Ground-state energy of a 1:2:1 mixture of point ions with Z = 3, 6 and 8 in 3 dimensions

Classical point ions of the species P, Q and R, with charges Z = 3, 6 and 8, fill space in the proportions 1:2:1. The pair energy is Z_i Z_j/r. A rigid background of charge density −1 neutralizes them, so a formula unit takes the volume 23. Bound E₀, the infimum of the energy per formula unit PQ₂R over all periodic arrangements, with any cell.

Bounds are rounded outwards (lower ones down, upper ones up). Gaps and other differences come from the printed bounds.

Spread each charge over a ball of radius a. That can only lower the repulsions, and the smeared system's field energy is nonnegative. Undoing the self-energy and the change in the background's attraction leaves −3Z²/(5a) − 2πZa²/5 per particle (Onsager, Lieb and Narnhofer). With one radius for all, the best volume is ΣZ²/ΣZ = 145/23, so a = 1.146 and E₀ ≥ −113.88 (bounds use the unrounded a). It's better to let each cover just the background that it neutralizes, which gives −0.9Z²/a:
species | a | bound per particle | number
P | 0.89470 | −9.0534 | 1
Q | 1.1273 | −28.7425 | 2
R | 1.2407 | −46.4254 | 1
The sum is E₀ ≥ −112.964.

Neutral crystals can coexist as thick slabs, and their energies add. The table gives Ewald energies per particle. It has the pure crystals and the best compounds tried (overall or for this composition), whose free parameters are tuned within a range.
formula | structure type | if unmixed | change | value, at most
P | bcc | – | – | −9.01236
Q | bcc | – | – | −28.61246
R | bcc | – | – | −46.21538
PQ | CsCl | −18.81241 | −0.0027 | −18.81511
QR | CsCl | −37.41392 | −0.0025 | −37.41642
PQ₂ | MoSi₂ (c/a = 3.38) | −22.07909 | −0.0024 | −22.08144
P₂Q | MgCu₂ | −15.54573 | −0.033 | −15.57834
QR₂ | MoSi₂ (c/a = 3.13) | −40.34774 | −0.00060 | −40.34834
Q₂R | MoSi₂ (c/a = 3.07) | −34.48010 | −0.00090 | −34.48100
PQ₂R | Heusler | −28.11317 | 0.22 | −27.89112
The lowest combination with the right composition is (1/2) Q + QR + (1/2) P₂Q, with E ≤ −112.506. Here QR is Pm-3m with a = 2.410, Q at (0, 0, 0), R at (1/2, 1/2, 1/2). Here P₂Q is Fd-3m (origin choice 1) with a = 4.579, Q at (0, 0, 0), P at (5/8, 5/8, 5/8). This state is 0.458 above the better smearing bound. Overlaps account (from unrounded values) for 0.8% (P–P), 0.5% (P–Q), 6.8% (Q–Q), 21.7% (Q–R) and under 0.1% (R–R), and field energy for the rest.

More generally, replace each pair energy by a smooth h_ij(r) that is no larger. If the matrix of Fourier transforms ĥ_ij(k) is positive semidefinite, the sum of h over all pairs and self-pairs is a sum of squares over k, so keeping k = 0 alone gives E₀ ≥ [Σ n_i n_j ∫(h_ij − v_ij)/23 − Σ n_i h_ii(0)]/2, where n = 1, 2, 1 and v_ij is the true pair energy. A semidefinite program takes h_ij as a Gaussian-smoothed pair energy plus a polynomial in r² times a Gaussian, and interval arithmetic verifies it. Its dual is the relaxed optimum, a set of neighbour shells (uncertified, and counted only above 0.02 neighbours) that no crystal need have. The uniform balls aren't among these functions, which is why a low degree can do worse. The table has the nearest shell of the pairs with R. Gaps are relative to the size of the upper bound.
method | R around P | R around Q | R around R | lower bound | gap | seconds (per Gaussian width)
one radius | – | – | – | −113.88 | 1.2% | –
own radii | – | – | – | −112.964 | 0.41% | –
degree 3 | – | 2.68 at 2.22 | 10.6 at 2.35 | −113.121 | 0.55% | 1.0
degree 7 | 2.7 at 1.97 | 2.77 at 2.19 | 7.01 at 2.30 | −112.799 | 0.26% | 2.2
degree 15 | 4.48 at 1.96 | 3.52 at 2.19 | 4.24 at 2.30 | −112.769 | 0.23% | 4.4
degree 25 | 4.31 at 1.96 | 4.15 at 2.19 | 3.2 at 2.30 | −112.768 | 0.23% | 7.1
So −112.768 ≤ E₀ ≤ −112.506. For comparison, Q has 8 Q around Q at 1.98; QR has 6 Q around Q at 2.41, 8 R around Q at 2.09 and 6 R around R at 2.41; P₂Q has 6 P around P at 1.62, 6 Q around P at 1.90 and 4 Q around Q at 1.98.

Do the species mix? For one species with Z = 1 at density 1, the same method proves an energy ε of at least −1.44811 per particle. By scaling, a fully separated state, whatever its crystals, has E ≥ Σ n Z^(5/3) ε ≥ −112.755, and the pure crystals above give E ≤ −112.452. No trial state here is below −112.755, so the bounds only show that mixing saves at most 0.316 per formula unit.